Testing a bound from the variance for a quartic single well

(a) A particle on the line has H = −d²/dx² + V with V = x⁴ + 2x² − 2x (ħ²/2m = 1). E₀ is its lowest energy. The state ψ = φ = e^(−(x − 1/4)²) has mean energy η and variance σ². Let C = η − σ. Prove or refute the claim E₀ ≥ C.
(b) A particle on the line has H = −d²/dx² + V with V = 9x⁴ + 2x² − 2x (ħ²/2m = 1). The state ψ = φ = e^(−7x²/4) has mean energy η and variance σ². The rest is as in (a).

Bounds are rounded outwards (lower ones down, upper ones up), energy variances are rounded up, and in the proof C is rounded towards E₀. Gaps and percentages come from the rounded numbers as printed.

(a) For ψ = φ = e^(−(x − 1/4)²), (H − 1)ψ = (x⁴ − 2x² + 3/4)φ. Averaging over the normalized φ², x is Gaussian with mean 1/4 and variance 1/4, so ⟨x²⟩ = 5/16, ⟨x⁴⟩ = 73/256, ⟨x⁶⟩ = 1741/4096 and ⟨x⁸⟩ = 57233/65536. Then
  (ψ, (H − 1)ψ) = ⟨x⁴ − 2x² + 3/4⟩ = 73/256 − 5/8 + 3/4 = 105/256
  ‖(H − 1)ψ‖² = ⟨x⁸ − 4x⁶ + 11x⁴/2 − 3x² + 9/16⟩ = 57233/65536 − 1741/1024 + 803/512 − 15/16 + 9/16 = 24017/65536
so η = 1 + 105/256 = 361/256 and σ² = 24017/65536 − (105/256)² = 203/1024. So C = 361/256 − √(203/1024) < 0.965. Some point of the spectrum lies within σ of η, but it need not be the lowest.

For real W(x), integrating ‖ψ′ + Wψ‖² by parts gives H = A†A + U, with A = d/dx + W and U = V + W′ − W². As A†A ≥ 0, E₀ ≥ inf U, and a number lies under U if the difference can be written with no negative term. With W = bx + a, U = x⁴ + (2 − b²)x² − (2ab + 2)x + b − a², and inf U is largest near a = −0.593 and b = 1.69. For W = 8x/5 − 3/5,
  W′ = 8/5 and W² = 64x²/25 − 48x/25 + 9/25
  U = x⁴ − 14x²/25 − 2x/25 + 31/25
  U − 11/10 = x⁴ − 14x²/25 − 2x/25 + 7/50 = (x² − 3/10)² + (1/25)(x − 1)² + 1/100 ≥ 0
so E₀ ≥ 11/10 = 1.1. That exceeds C, so the claim is true here. From above, E₀ ≤ η.

So 1.100 ≤ E₀ ≤ 1.411, a gap of 17% of the zero-point energy (1.85). Numerically (uncertified) E₀ ≈ 1.3956. On the same scale the lower bound misses it by 16%, and the upper by 0.83%. C ≈ 0.9649 lies below the numerical E₀ by 23% of that scale. The next level is near 5.27, against η ≈ 1.41.

(b) For ψ = φ = e^(−7x²/4), (H − 3)ψ = (9x⁴ − 41x²/4 − 2x + 1/2)φ. Averaging over the normalized φ², x is Gaussian with mean 0 and variance 1/7, so ⟨x⟩ = 0, ⟨x²⟩ = 1/7, ⟨x³⟩ = 0, ⟨x⁴⟩ = 3/49, ⟨x⁵⟩ = 0, ⟨x⁶⟩ = 15/343 and ⟨x⁸⟩ = 15/343. Then
  (ψ, (H − 3)ψ) = ⟨9x⁴ − 41x²/4 − 2x + 1/2⟩ = 27/49 − 41/28 + 1/2 = −81/196
  ‖(H − 3)ψ‖² = ⟨81x⁸ − 369x⁶/2 − 36x⁵ + 1825x⁴/16 + 41x³ − 25x²/4 − 2x + 1/4⟩ = 1215/343 − 5535/686 + 5475/784 − 25/28 + 1/4 = 9957/5488
so η = 3 − 81/196 = 507/196 and σ² = 9957/5488 − (81/196)² < 1.65. Exactly, σ² = 31569/19208, so C = 507/196 − √(31569/19208) < 1.305.

With W = bx + a, U = 9x⁴ + (2 − b²)x² − (2ab + 2)x + b − a², and inf U is largest near a = −0.404 and b = 2.47. For W = 2x − 1/2,
  W′ = 2 and W² = 4x² − 2x + 1/4
  U = 9x⁴ − 2x² + 7/4
  U − 13/8 = 9x⁴ − 2x² + 1/8 = 8(x² − 1/8)² + x⁴ ≥ 0
so E₀ ≥ 13/8 = 1.625. That exceeds C, so the claim is true here.

Upper bound. The mean energy of any trial state is at least E₀. Take ψ = φ = e^(−3(x − 1/12)²/2), so that ψ′/φ = 1/4 − 3x. Averaging over the normalized φ², x is Gaussian with mean 1/12 and variance 1/6, so ⟨x⟩ = 1/12, ⟨x²⟩ = 25/144 and ⟨x⁴⟩ = 1873/20736. Then
  kinetic = ⟨9x² − 3x/2 + 1/16⟩ = 25/16 − 1/8 + 1/16 = 3/2
  potential = ⟨9x⁴ + 2x² − 2x⟩ = 1873/2304 + 25/72 − 1/6 = 763/768
and E₀ ≤ 3/2 + 763/768 = 1915/768 < 2.494.

So 1.625 ≤ E₀ ≤ 2.494, a gap of 31% of the zero-point energy (2.79). Numerically (uncertified) E₀ ≈ 2.4368. On the same scale the lower bound misses it by 29%, and the upper by 2.1%. C ≈ 1.3047 lies below the numerical E₀ by 41% of that scale. The next level is near 8.72, against η ≈ 2.59.